Bosons with three-body repulsion on the chain at filling 2

Each site of the infinite chain holds any number of bosons, n = b†b. A site has 2 neighbours.
H = −Σ_⟨ij⟩ K_ij + Σ u_i, with K_ij = b_i†b_j + h.c. and u = 3n(n − 1) + 10n(n − 1)(n − 2).
Bound e, the lowest energy per site at mean density ⟨n⟩ = 2.

Bounds and percentage ranges are rounded outwards (lower ends down, upper ends up). Gaps and other percentages come from the printed numbers.

Anderson's bound writes H as a sum of overlapping cluster Hamiltonians h, each at least its lowest level. A chemical potential handles the density: replacing u by v = u − 9.5n shifts e by −19. Each h conserves N = Σ n, so small N can be diagonalized (levels at or near the minimum are rounded down, to certified floors). For the tail of large N, h is bounded by a sum of one-site floors, since ±K_ij ≤ n_i + n_j.
A bond has h = −K₁₂ + ½(v₁ + v₂). On |2, 2⟩, |3, 1⟩, |4, 0⟩ (symmetrized) it is [−13, −2√3, 0; −2√3, 20, −2; 0, −2, 119]. For N = 0…4 the lowest levels are 0, −5.75, −10.5, −13.32878, −13.360039. For whole n the floor is 5n³ − 13.5n² + 2.75n ≥ 30n − 68.5 on each end, so h ≥ 30N − 137, which is at least 13 from N = 5 on. So e ≥ 19 − 13.360039 ≥ 5.63996.

Trial states bound e from above. The best Gutzwiller product of one-site states that was found has n = 2. On-site energy 6 and hopping 0 give e ≤ 6.00000. Products of clusters of 2 sites, holding 1/2 of the bonds, give 5.90932. A pair gas starts from n = 2 everywhere, with energy 6. Exciting a bond to (|3, 1⟩ + |1, 3⟩)/√2 costs Δ = 66, with matrix element τ = 2√3. Let ψ be the square root of a distribution that excites disjoint bonds with weight y² each, y = 0.052. As ψ ≥ 0 and no off-diagonal element of H is positive, other hops can be dropped, and a bond that is excited with probability w adds at most w(Δ − 2τ/y). The monomer–dimer recursion gives w ≥ 0.00268226. With 1 bond per site that adds at most −0.180340, so e ≤ 5.81966. Matrix-product states of bond dimension 2, 4, 8 and 12 give 5.90875, 5.81836, 5.81836 and 5.81836.

In the table, a cluster's bonds first have equal weights within a class, each with its share of its ends. Then each u, n and bond gets its own weight. The chemical potential is optimized for every entry. Sectors up to the listed N are certified one by one, on symmetric states, which hold the lowest level by Perron–Frobenius. A star is all the bonds at one site. An asterisk means that the tail's floor is reached, so a higher N could do better. Gaps from the reweighted bounds to 5.81836 are relative to T = 0.363, the size of the hopping energy in the matrix-product state.
clusters | sites | N ≤ | states in the largest sector | e ≥ (equal) | e ≥ (reweighted) | gap | seconds
bonds | 2 | 24 | 13 | 5.63996 | 5.63996 | 49% | 0.09
stars | 3 | 9 | 30 | 5.75624 | 5.80471 | 3.8% | 0.1
4 consecutive sites | 4 | 12 | 231 | 5.77582 | 5.81674* | 0.45% | 0.2
5 consecutive sites | 5 | 18 | 3685 | 5.78670 | 5.81788 | 0.13% | 3
6 consecutive sites | 6 | 17 | 13167 | 5.78926 | 5.81757* | 0.22% | 6

Once averaged over the lattice's symmetries, a state has the same ⟨n⟩, ⟨u⟩ and ⟨K⟩ throughout each class, and reweighting exploits that. The optimum of the equally weighted 5 consecutive sites has these uncertified averages:
part | averages | its best share of the class's u or K
α: 2 sites of degree 1 | ⟨n⟩ = 2.00, ⟨u⟩ = 6.210 | <0.01
β: 2 sites of degree 2 | ⟨n⟩ = 2.00, ⟨u⟩ = 6.214 | 0.61
γ: 1 site of degree 2 | ⟨n⟩ = 2.00, ⟨u⟩ = 6.182 | 0.39
2 bonds α–β | ⟨K⟩ = 0.49 | 0.31
2 bonds β–γ | ⟨K⟩ = 0.36 | 0.69
After reweighting, ⟨u⟩ = 6.093 to 6.182 on sites and ⟨K⟩ = 0.36 on bonds. Leaving the weights of n, of u or of the bonds unoptimized gives 5.80051, 5.79238 or 5.81439. With all weights free, also making equivalent sites agree on every P(n) up to n = 5 gives 5.81807. Thus 5.81807 ≤ e ≤ 5.81836, and the Gutzwiller bound is too high by 50% to 51% of T.

With the hopping scaled by s, using reweighted 5 consecutive sites (the Gutzwiller bound stays at 6):
s | e ≥
1/4 | 5.98862
1/2 | 5.95449
3/4 | 5.89760
5/4 | 5.71531
3/2 | 5.58989
2 | 5.26970 (limited by the tail)
As e is concave in s, the true hopping energy at s = 1 is at least (5.71531 − 5.81836)/0.25 = −0.4122 and at most (5.81836 − 5.8976)/0.25 = −0.31696.